Relaxation of a shock in a biased exclusion process with up to 2 particles a site

A particle hops from a site with a to a neighbour with b at rate u(a)v(b) times 9/10 to the right and 1/10 to the left, where u(1…2) = 2, 3 and v(0…1) = 4, 3. Detailed balance makes minus the generator similar to a symmetric H = Σhᵢ on the infinite chain. Bound Δ, the infimum of its positive spectrum over finite changes to the empty chain, the full chain and the kink that is empty on the left and full on the right.

All bounds are rounded outwards (lower ones down, upper ones up). The percentage width comes from the printed bounds, as does the percentage after “more than”, which is rounded up.

By occupations, minus the generator has these nonzero blocks on one bond:
01 10: [[4,−4], [−36,36]]/5, eigenvalues 0, 8
02 11 20: [[6,−6,0], [−27,30,−3], [0,−54,54]]/5, eigenvalues 0, 6, 12
12 21: [[9,−9], [−81,81]]/10, eigenvalues 0, 9
The largest eigenvalue of any block is at most 12. The slowest blocks on two bonds are
001 010 100: [[4,−4,0], [−36,40,−4], [0,−36,36]]/5, eigenvalues 0, 28/5, 52/5
002 011 020 101 110 200: [[6,−6,0,0,0,0], [−27,34,−3,−4,0,0], [0,−54,60,0,−6,0], [0,−36,0,40,−4,0], [0,0,−27,−36,66,−3], [0,0,0,0,−54,54]]/5, eigenvalues 0, 4.66, 8.74, 9.59, 12.2, …
012 021 102 111 120 201 210: [[17,−9,−8,0,0,0,0], [−81,93,0,−12,0,0,0], [−72,0,84,−12,0,0,0], [0,−54,−54,120,−6,−6,0], [0,0,0,−108,117,0,−9], [0,0,0,−108,0,116,−8], [0,0,0,0,−81,−72,153]]/10, eigenvalues 0, 6.26, 8.76, 9.98, 11.6, …
022 112 121 202 211 220: [[12,−12,0,0,0,0], [−54,69,−9,−6,0,0], [0,−81,90,0,−9,0], [0,−108,0,120,−12,0], [0,0,−81,−54,141,−6], [0,0,0,0,−108,108]]/10, eigenvalues 0, 4.81, 9.05, 10.3, 12.3, …
122 212 221: [[9,−9,0], [−81,90,−9], [0,−81,81]]/10, eigenvalues 0, 63/10, 117/10

Upper bounds. A lone particle or hole has the band w(1 − (3/5)cos k), with w = 8 or 9, so Δ ≤ 16/5. A kink's sector has exactly one zero mode, so by min–max the second level of any truncation is at least Δ. The configurations …0022…, …001122…, …0010122…, …002022…, …0012122… give [[12,−12,0,0,0], [−54,77,−8,−6,−9], [0,−72,97,0,0], [0,−108,0,132,0], [0,−81,0,0,107]]/10, whose lowest level is about 0.0887 and whose second is at most 5.55. A droplet, a few particles in the empty chain or holes in the full one, has no zero mode, so its first level counts. It is taken up to translation, at k = 0. Keeping more and more configurations:
sector of | configurations kept | Δ ≤ | seconds, including any abandoned larger truncations
…0022… | 5, 19, 147 | 5.55, 3.75, 3.269 | 0.8
…00122… | 6, 22, 164 | 6.86, 4.52, 3.57 | 0.8
…00200… | 3, 5, 9, 15, 31 | 6.67, 6.16, 6.04, 6.03, 6.03 | 0.05
…002100… | 8, 19, 53, 134, 526 | 8.37, 8.02, 7.98, 7.98, 7.98 | 1
…22022… | 3, 5, 9, 15, 31 | 7.08, 6.61, 6.51, 6.51, 6.51 | 0.05
…220122… | 8, 19, 53, 134, 526 | 8.62, 8.34, 8.31, 8.31, 8.31 | 1

Lower bounds. Let εₘ be the least nonzero level of m consecutive terms with open ends. Terms more than 1 apart commute, so their products are ≥ 0, and ‖h‖ ≤ 12. Squaring the block and adding its translates, as Knabe did, then gives Δ ≥ (mεₘ − 12)/(m − 1). Gosset and Mozgunov's weights j(m + 1 − j) on the terms give (28/27)(ε₆ − 9/7) at m = 6. More flexibly, a semidefinite program makes Σᵢⱼhᵢhⱼ/(m − |i − j|) − γΣhᵢ/m + Y⊗1 − 1⊗Y ≥ 0 on the block, where Y acts on the excited states of m − 1 terms, within each class of strings that they connect. Over all translates Y cancels and only distant products are missing, so H² ≥ γH and Δ ≥ γ.
m | largest matrix | εₘ ≥ | particles in it | Knabe | Gosset–Mozgunov | unknowns in Y | γ | seconds
2 | 7 | 4.663 | 2 | none | none | 5 | 3.127 | 0.03
3 | 19 | 4.028 | 4 | 0.042 | 0.594 | 57 | 3.177 | 0.06
4 | 51 | 3.714 | 4 | 0.952 | 1.56 | 513 | 3.1913 | 0.3
5 | 141 | 3.556 | 4 | 1.445 | 2.01 | 4355 | 3.1928 | 19
6 | 393 | 3.441 | 6 | 1.7292 | 2.23 | – | not run | 0.4

What mattered at m = 4. Each version of that inequality is limited by a worst block state (uncertified), whose products at distance 0, 1, … add up to about the best γ, in units of its energy. With Y = 0 it has 11, 31, 48, 10% of its energy on successive terms, whereas Y forces equal shares.
version | % of its energy in the leading parts of h, by particles n on the bond | products by distance | γ
Y = 0 | n = 2: 51, n = 1: 39, n = 3: 10 | 7.084, −4.484, 0.020, 0.0004 | 2.61
no products beyond distance 1 | n = 1: 65, n = 2: 23, n = 3: 12 | 7.678, −4.506 | 3.172
full | n = 1: 78, n = 2: 14, n = 3: 8 | 7.789, −4.602, 0.004, 0.0002 | 3.1913

So 3.1928 ≤ Δ ≤ 16/5, a width of 0.23% of the upper bound. No kink or droplet has a positive level more than 0.23% below the lower of the lone particle's and hole's bands.